Thermal correlation of the spin-½ Heisenberg ferromagnet on the orthogonal-dimer chain at T = 8

The infinite orthogonal-dimer chain has sites A, B, C and D in each cell (x). With a bare letter meaning cell 0, the bonds of type 1 are the translates of A–B, A–C, B–D and C–D; those of type 2 are the translates of A–D(−1) and B–C. Each site has Pauli matrices σ = (X, Y, Z), and H is the sum of −σᵢ·σⱼ over bonds of type 1 and −(1/2) σᵢ·σⱼ over bonds of type 2. Bound ⟨Z₁Z₂⟩, where spin 1 is on A and spin 2 is on B, in any equilibrium state at temperature T = 8 that has all of H's symmetries.

Bounds are rounded outwards (lower ones down, upper ones up), unless marked "about". Gaps come from the printed numbers.

In equilibrium no local operator a can lower the free energy, which gives the energy–entropy balance ⟨a†[H,a]⟩/T ≥ ⟨a†a⟩ ln(⟨a†a⟩/⟨aa†⟩). The right side is convex, and so at least its tangent (1 + t)⟨a†a⟩ − c⟨aa†⟩ whenever c ≥ eᵗ.

Number the nearby sites 3 = C, 4 = D(−1), 5 = D. Then [H, Z₁] = 2iY₁X₂ − 2iX₁Y₂ + 2iY₁X₃ − 2iX₁Y₃ + iY₁X₄ − iX₁Y₄, and so on. Symmetry, with complex conjugation, reduces the averages needed below to m₁ = ⟨Z₁Z₂⟩, m₂ = ⟨Z₁Z₅⟩, m₃ = ⟨Z₁Z₄⟩, m₄ = ⟨Z₂Z₄⟩ and m₅ = ⟨Z₂Z₃⟩. Each inequality is scaled to whole numbers.

For a lower bound:
a = X₂ − X₁ − iY₁Z₂ has ⟨a†a⟩ = 3 − 6m₁, ⟨aa†⟩ = 3 + 2m₁ and ⟨a†[H,a]⟩ = −8 + 42m₁ − 4m₂ + 4m₃ − 2m₄, and with t = 0, c = 1 gives −4 + 53m₁ − 2m₂ + 2m₃ − m₄ ≥ 0.
The positive operator (1 − X₁X₄)(1 − Y₁Y₄) gives 1 − 3m₃ ≥ 0.
Added with weights 2, 1, these make −7 + 106m₁ − 4m₂ + m₃ − 2m₄ ≥ 0. As no m exceeds 1 in size, m₁ ≥ 0.

For an upper bound:
a = X₂ − X₁ + iY₁Z₂ − iZ₁Y₂ has ⟨a†a⟩ = 4 + 4m₁, ⟨aa†⟩ = 4 − 12m₁ and ⟨a†[H,a]⟩ = 16 + 42m₁ + 4m₂ + 6m₃ + 2m₄ + 10m₅, and with t = 1, c = 11/4 gives 20 − 143m₁ + 2m₂ + 3m₃ + m₄ + 5m₅ ≥ 0.
The positive operator (1 − X₂X₃)(1 − Y₂Y₃) gives 1 − 3m₅ ≥ 0.
Added with weights 1, 1, these make 21 − 143m₁ + 2m₂ + 3m₃ + m₄ + 2m₅ ≥ 0. As no m exceeds 1 in size, m₁ ≤ 29/143, about 0.203.

Imposing this for every a on k connected sites, at 12 equally spaced t up to ±0.6875, with stationarity and positive density matrices on k + 1 sites, is a semidefinite program. Gaps are relative to a 14-site cluster's uncertified 0.11.
k | shapes of k sites | unknown averages | m₁ ≥ | m₁ ≤ | gap | time
1 | 2 | 3 | −0.086 | 0.334 | 382% | 0.1 s
2 | 3 | 5 | 0.068 | 0.140 | 65% | 0.2 s
3 | 3 | 26 | 0.097 | 0.128 | 28% | 0.9 s

At k = 3, the range is [−0.667, 0.334] without the balance inequalities, [0.096, 0.216] with only the negative t, [0.078, 0.128] with only the positive t, and [0.096, 0.132] with four t up to ±0.5625. Leaving out stationarity changes neither end by as much as 0.001. At other temperatures, with the t spaced to suit, it is [0.029, 0.032] at T = 32, [0.055, 0.064] at T = 16, [0.147, 0.234] at T = 4 and [0.199, 0.316] at T = 2.